Is there a gap in a four-state chain with the moves 02 ↔ 30 ↔ 31, 03 ↔ 12, 10 ↔ 21 and 11 ↔ 22?

Each site of an infinite chain has the states |0⟩, |1⟩, |2⟩, |3⟩, and H = Σhᵢ, where hᵢ acts on 2 consecutive sites as P₁ + P₂ + 3P₃ + 2P₄ + P₅, with orthogonal projectors on
P₁: 3|02⟩ + 2|30⟩ + |31⟩
P₂: |03⟩ − |12⟩
P₃: 2|10⟩ − 3|21⟩
P₄: 2|11⟩ − |22⟩
P₅: the span of |01⟩, |20⟩, |23⟩
Bound Δ, the infimum of the positive spectrum over all finite defects and domain walls between zero-energy states.

All bounds are rounded outwards (lower ones down, upper ones up). The percentage width comes from the printed bounds, as does the percentage after “at least”, which is rounded down.

Up to period 3, the repeating patterns on which no term acts are 0 and 3.

Upper bounds. H maps a finite defect in such patterns only to other shapes and positions of it, and any positive level among these is at least Δ (z is the Bloch phase per step, tried at ±1). A search of hundreds of defects for low levels gave these examples:
- …000 332 000… and …000 1232 000… form a closed class, which stays in place. On it 2H = [[3,−1], [−1,7]]. Here the lowest level is (5 − √5)/2 ≤ 1.382.
- …000 1 333… cannot move. On it H = 1.
- …000 333… and …000 12 333… form a closed class, which stays in place. On it 2H = [[1,−1], [−1,5]]. Here the lowest level is (3 − √5)/2 ≤ 0.3820.
- …333 0 333… reaches more than 1000 shapes. Keeping 3, 10, 40, 200, 1000 of them, always adding the narrowest neighbour (widths up to 2, 3, 4, 5, 6), and minimizing ⟨H²⟩/⟨H⟩, which ignores zero modes, gives Δ ≤ 0.140, 0.0284, 0.0279, 0.0279, 0.0279, the last at z = −1.

On 3 sites, h₁+h₂ splits the strings on which it acts into connected classes. Those with the lowest nonzero levels are:
010 021 301 311 322: [[1750,−1260,0,0,0], [−1260,2475,390,195,0], [0,390,1170,130,0], [0,195,130,1521,−728], [0,0,0,−728,364]]/910, characteristic polynomial 910x⁵ − 7280x⁴ + 19421x³ − 20640x² + 7403x − 54, eigenvalues 0.00745, 0.746, 1.35, 2.07, …
the 9 strings connected to 011: eigenvalues 0 (×2), 0.0181, 0.115, 0.589, 1, …
032 100 111 122 210 221: [[65,0,0,−65,0,0], [0,120,0,0,−180,0], [0,0,416,−104,0,−104], [−65,0,−104,117,0,0], [0,−180,0,0,390,−180], [0,0,−104,0,−180,322]]/130, eigenvalues 0, 0.101, 1.01, 1.71, 3.52, …
101 103 112 211 213 222: [[250,0,0,−180,0,0], [0,185,−65,0,−180,0], [0,−65,273,0,0,−104], [−180,0,0,478,0,−104], [0,−180,0,0,270,0], [0,0,−104,−104,0,104]]/130, eigenvalues 0.0807, 0.370, 1.27, 2.41, …
102 130 131 203 212: [[285,78,39,0,−252], [78,52,26,0,0], [39,26,13,0,0], [0,0,0,273,−91], [−252,0,0,−91,469]]/182, characteristic polynomial x(91x⁴ − 546x³ + 898x² − 431x + 15), eigenvalues 0, 0.0377, 0.782, 1.53, 3.65

Lower bounds. Let εₘ be the least nonzero level of m consecutive terms with open ends. Terms more than 1 apart commute, so their products are ≥ 0, and ‖h‖ ≤ 3. Squaring the block and adding its translates, as Knabe did, then gives Δ ≥ (mεₘ − 3)/(m − 1), which no length below makes positive. More flexibly, a semidefinite program makes Σᵢⱼhᵢhⱼ/(m − |i − j|) − γΣhᵢ/m + Y⊗1 − 1⊗Y ≥ 0 on the block, where Y acts on the excited states of m − 1 terms, within each class of strings that they connect. Over all translates Y cancels and only distant products are missing, so H² ≥ γH and Δ ≥ γ.
m | largest matrix | εₘ ≥ | in the class of | unknowns in Y | γ | seconds
2 | 9 | 0.00744 | 010 | 7 | fails (≈ −1.8) | 0.04
3 | 80 | 0.00116 | 0101 | 146 | fails (≈ −0.16) | 0.2
4 | 464 | – | – | 4779 | 0.0144 | 41

What mattered at m = 4. Each version of that inequality is limited by a worst block state (uncertified), whose products at distance 0, 1, … add up to about the best γ, in units of its energy. With Y = 0 it has <1, 4, 53, 43% of its energy on successive terms, whereas Y forces equal shares.
version | % of its energy in the leading parts of h | products by distance | γ
Y = 0 | P₄: 74, P₃: 12, P₂: 7, P₁: 5, the rest: 2 | 1.981, −2.569, 0.030, 0.0003 | none
no products beyond distance 1 | P₄: 55, P₃: 27, P₂: 8, P₅: 7, the rest: 3 | 2.092, −2.592 | none
full | P₄: 55, P₃: 32, P₅: 7, P₁: 4, the rest: 2 | 2.1831, −2.4755, 0.2864, 0.0204 | 0.0144

So 0.0144 ≤ Δ ≤ 0.0279, a width of 48% of the upper bound. The level ε₃ ≤ 0.00117, with 33, 52, 15% of its energy on successive terms, lies at least 91% below Δ: the ends put it inside the bulk gap.